Li²⁺ in a spherical cavity with a Robin wall: local-energy bounds

In atomic units, H = −½∇² − 3/r acts in the 3D continuum region r < 0.5, with ∂ψ/∂r = −2ψ at r = 0.5. Bound E, the lowest level with ℓ = 0, from both sides. Levels are counted within that sector.

Bounds are rounded outwards (lower ones down, upper ones up). Gaps come from the printed numbers.

Put r = ½x and write the radial function as f(x). On 0 < x < 1,
  Hf = [−2x f″ − 4f′ − 6f]/x.
The boundary condition is f′(1) = −f(1). If f > 0 inside, E lies between the extremes of the local energy e = Hf/f (Barta). For e to stay finite, f needs f′(0) = −(3/2)f(0) (the cusp).

For f = a₀ + a₁x + a₂x² that means 3a₀ + 2a₁ = 0 and a₀ + 2a₁ + 3a₂ = 0, so f = 6 − 9x + 4x². Then e = (6 − 24x)/(6 − 9x + 4x²), which is least at x = 1 and greatest at x = 0, so −18 ≤ E ≤ 1.

Degree 3 allows:
  f = 4 − 6x + 4x² − x³,
  f′ = −6 + 8x − 3x²,
  f″ = 8 − 6x,
  x·Hf = −12x + 6x³,
  e = (−12 + 6x²)/(4 − 6x + 4x² − x³).
Expand both polynomials in x^j(1 − x)^(3 − j):
j | numerator | denominator | ratio
0 | −12 | 4 | −3.00
1 | −36 | 6 | −6.00
2 | −30 | 4 | −7.50
3 | −6 | 1 | −6.00
The denominators are positive, so f has no other zero and e is a weighted mean of the ratios. Rows 2 and 0 prove −7.50 ≤ E ≤ −3.00. Subdivision sharpens that to −6.54 ≤ E ≤ −3.00, with e least near x = 0.81.

Degree 7 does better:
  f = 1660 − 2490x + 2049x² − 1114x³ + 460x⁴ − 145x⁵ + 33x⁶ − 4x⁷,
  f′ = −2490 + 4098x − 3342x² + 1840x³ − 725x⁴ + 198x⁵ − 28x⁶,
  f″ = 4098 − 6684x + 5520x² − 2900x³ + 990x⁴ − 168x⁵,
  x·Hf = −9648x + 14442x² − 11716x³ + 5940x⁴ − 1902x⁵ + 250x⁶ + 24x⁷,
  e = (−9648 + 14442x − 11716x² + 5940x³ − 1902x⁴ + 250x⁵ + 24x⁶)/(1660 − 2490x + 2049x² − 1114x³ + 460x⁴ − 145x⁵ + 33x⁶ − 4x⁷).
Expand both polynomials in x^j(1 − x)^(7 − j):
j | numerator | denominator | ratio
0 | −9648 | 1660 | −5.81205
1 | −53094 | 9130 | −5.81533
2 | −127672 | 21969 | −5.81146
3 | −173690 | 29881 | −5.81272
4 | −144142 | 24794 | −5.81358
5 | −72954 | 12551 | −5.81260
6 | −20886 | 3592 | −5.81459
7 | −2610 | 449 | −5.81292
Rows 1 and 2, rounded outwards, prove −5.81534 ≤ E ≤ −5.81146. Subdivision sharpens that to −5.81355 ≤ E ≤ −5.81204, with e least near x = 0.87.

The next level in the sector is Δ ≈ 32.8 higher. Polynomials fitted to flatten e about a numerical solution's energy, checked exactly, give:
degree | lower | upper | gap/Δ | seconds
4 | −5.98 | −5.64 | 0.010 | 0.007
6 | −5.8145 | −5.8119 | 7.9e-5 | 0.009
8 | −5.8132116 | −5.8132018 | 3.0e-7 | 0.01

At E ≈ −5.813 the eigenfunction's series begins 1 − 1.5x + 1.23x² − 0.672x³ + 0.280x⁴ − 0.0931x⁵, and f/1660 begins 1 − 1.5x + 1.23x² − 0.671x³ + 0.277x⁴ − 0.0873x⁵. The printed f of degree 7 has ⟨r⟩ ≈ 0.3177, against 0.3177 for the eigenfunction (both uncertified). Its bounds are 4.6e-5 Δ apart, while its mean energy agrees with E to 1e-8 Δ.

The sector's lowest level of H + gr² is concave in g, with slope ⟨r²⟩. Local-energy bounds put it above −5.69918 at g = 1, above −5.92753 at g = −1 and below −5.81320 at g = 0. The two chords give 0.11402 ≤ ⟨r²⟩ ≤ 0.11433.